Replacing the long-range repulsion in a C₁₁H₁₁ radical with one hexagon by a short-range lower bound

The molecule is C₁₁H₁₁, with the SMILES [CH2]C(=C)C=C1C=CC=CC1=C. Its 11 carbons, numbered in that order, have one π orbital each, and the 11 bonds are 1–2–3, 4–5–…–11, 2–4 and 5–10. The Hamiltonian is H = −t Σ hᵢⱼ + U Σ nᵢ↑nᵢ↓ + Σ Vᵢⱼ(nᵢ − 1)(nⱼ − 1), where hᵢⱼ = Σσ (c†ᵢσ cⱼσ + h.c.) hops along a bond. Here t = 2.4 eV and U = 11.13 eV. The geometry is idealized as flat, with bonds of 1.4 Å, regular rings, radial bonds from the rings and 120° angles in the chains; 1–2–4–5 and 2–4–5–10 are trans. The last sum has each pair of atoms once. At r Å apart, Vᵢⱼ is the Mataga–Nishimoto form U/(1 + Ur/14.4) rounded to 0.01 eV, which at the shortest distances gives 5.35 eV at 1.40 Å, 3.87 eV at 2.425 Å and 3.52 eV at 2.80 Å.

E₀ is the lowest energy of this finite Pariser–Parr–Pople model with 11 π electrons. How much of the repulsion can a short-range model keep, while staying below it as an operator?

Bounds are rounded outwards (lower ones down, upper ones up), and the uniform repulsion W is rounded down. Errors come from the printed numbers.

Up to one-body terms the repulsion is ½Σᵢⱼ Vᵢⱼnᵢnⱼ, with Vᵢᵢ = U. Some of its rows are:
atom 1: 11.13, 5.35, 3.87, 3.87, 2.88, 2.62, 2.09, 1.87, 1.95, 2.34, 2.27
atom 2: 5.35, 11.13, 5.35, 5.35, 3.87, 3.52, 2.62, 2.27, 2.34, 2.88, 2.62
atom 3: 3.87, 5.35, 11.13, 3.87, 3.52, 3.87, 2.88, 2.34, 2.27, 2.62, 2.27
atom 4: 3.87, 5.35, 3.87, 11.13, 5.35, 3.87, 2.88, 2.62, 2.88, 3.87, 3.52
atom 5: 2.88, 3.87, 3.52, 5.35, 11.13, 5.35, 3.87, 3.52, 3.87, 5.35, 3.87
atom 6: 2.62, 3.52, 3.87, 3.87, 5.35, 11.13, 5.35, 3.87, 3.52, 3.87, 2.88

Put xᵢ = nᵢ − 1, so that Σxᵢ = 0; all eigenvalues below are on such neutral vectors. If V − W is positive semidefinite on them, dropping ½x·(V − W)x can only lower the energy. This is Onsager's argument, and it leaves the repulsion W and a one-body potential. The simpler model's ground state, tried in the full H, also gives an upper bound. A uniform on-site W can be as large as V's least eigenvalue, 4.509 eV, whose charge pattern is (0.05, −0.19, 0.04, 0.29, −0.54, 0.34, −0.26, 0.25, −0.29, 0.48, −0.16). With W = 4.5 eV, the dropped term's mean in H's numerical ground state is spread over V's eigenvectors as follows.

eigenvalue v | ⟨x²⟩ along it | ½(v − 4.5)⟨x²⟩
4.509 | 0.5780 | 0.003
4.861 | 0.4895 | 0.088
5.168 | 0.4659 | 0.156
5.262 | 0.4445 | 0.169
6.327 | 0.3317 | 0.303
6.955 | 0.2220 | 0.273
7.205 | 0.1996 | 0.270
9.031 | 0.1583 | 0.359
10.955 | 0.1221 | 0.394
15.407 | 0.0476 | 0.260

A small semidefinite program then chooses, for each of three ranges, a W that is positive semidefinite on neutral vectors and makes that mean nearly least, and V − W ⪰ 0 is checked exactly after rounding. The longest-ranged W is not shown. The table has each entry where some W isn't 0.

atom or pair | V | W on-site | W up to one bond
1 | 11.13 | 6.99 | 6.72
2 | 11.13 | 3.66 | 6.51
3 | 11.13 | 6.81 | 6.75
4 | 11.13 | 5.09 | 6.28
5 | 11.13 | 4.25 | 5.89
6 | 11.13 | 4.56 | 5.52
7 | 11.13 | 4.90 | 6.81
8 | 11.13 | 4.21 | 7.05
9 | 11.13 | 5.50 | 5.97
10 | 11.13 | 3.40 | 5.95
11 | 11.13 | 6.65 | 7.17
1–2 | 5.35 | 0 | 1.16
2–3 | 5.35 | 0 | 1.15
2–4 | 5.35 | 0 | 0.95
4–5 | 5.35 | 0 | 0.78
5–6 | 5.35 | 0 | 0.61
5–10 | 5.35 | 0 | 0.81
6–7 | 5.35 | 0 | 0.82
7–8 | 5.35 | 0 | 1.45
8–9 | 5.35 | 0 | 1.08
9–10 | 5.35 | 0 | 0.69
10–11 | 5.35 | 0 | 0.94

Each interacting model's energy is certified by Barta's inequality in Lieb's cone of spin-reflection-positive states, in about 0.8 s. The best determinant found gives −17.485 eV, which is 1.810 eV above the last row's upper bound. Errors are measured from that bound, as shares of this correlation energy.

W | largest eigenvalue of V − W | dropped term's mean in H's state | Σ⟨nᵢ↑nᵢ↓⟩ in the simpler model | E₀ ≥ | E₀ ≤ | lower bound's error
none (Hartree) | 15.41 | 9.157 | 2.62 | −31.791 | −15.521 | 690%
uniform on-site | 10.91 | 2.275 | 1.80 | −21.880 | −18.923 | 143%
on-site | 10.35 | 1.778 | 1.71 | −21.295 | −19.035 | 110%
up to one bond | 7.09 | 0.736 | 1.61 | −20.078 | −19.243 | 43%
up to two bonds | 3.13 | 0.371 | 1.57 | −19.681 | −19.281 | 21%
all of V | 0.00 | 0.000 | 1.53 | −19.296 | −19.295 | –

Cutting V off in the fluctuations x, while keeping the one-body potential, isn't safe. Taking U alone or U and the bonds' Vᵢⱼ as W leaves least eigenvalues of −6.62 and −8.69 eV in V − W, and gives energies of about −13.222 and −19.419 eV, the first of which is above E₀.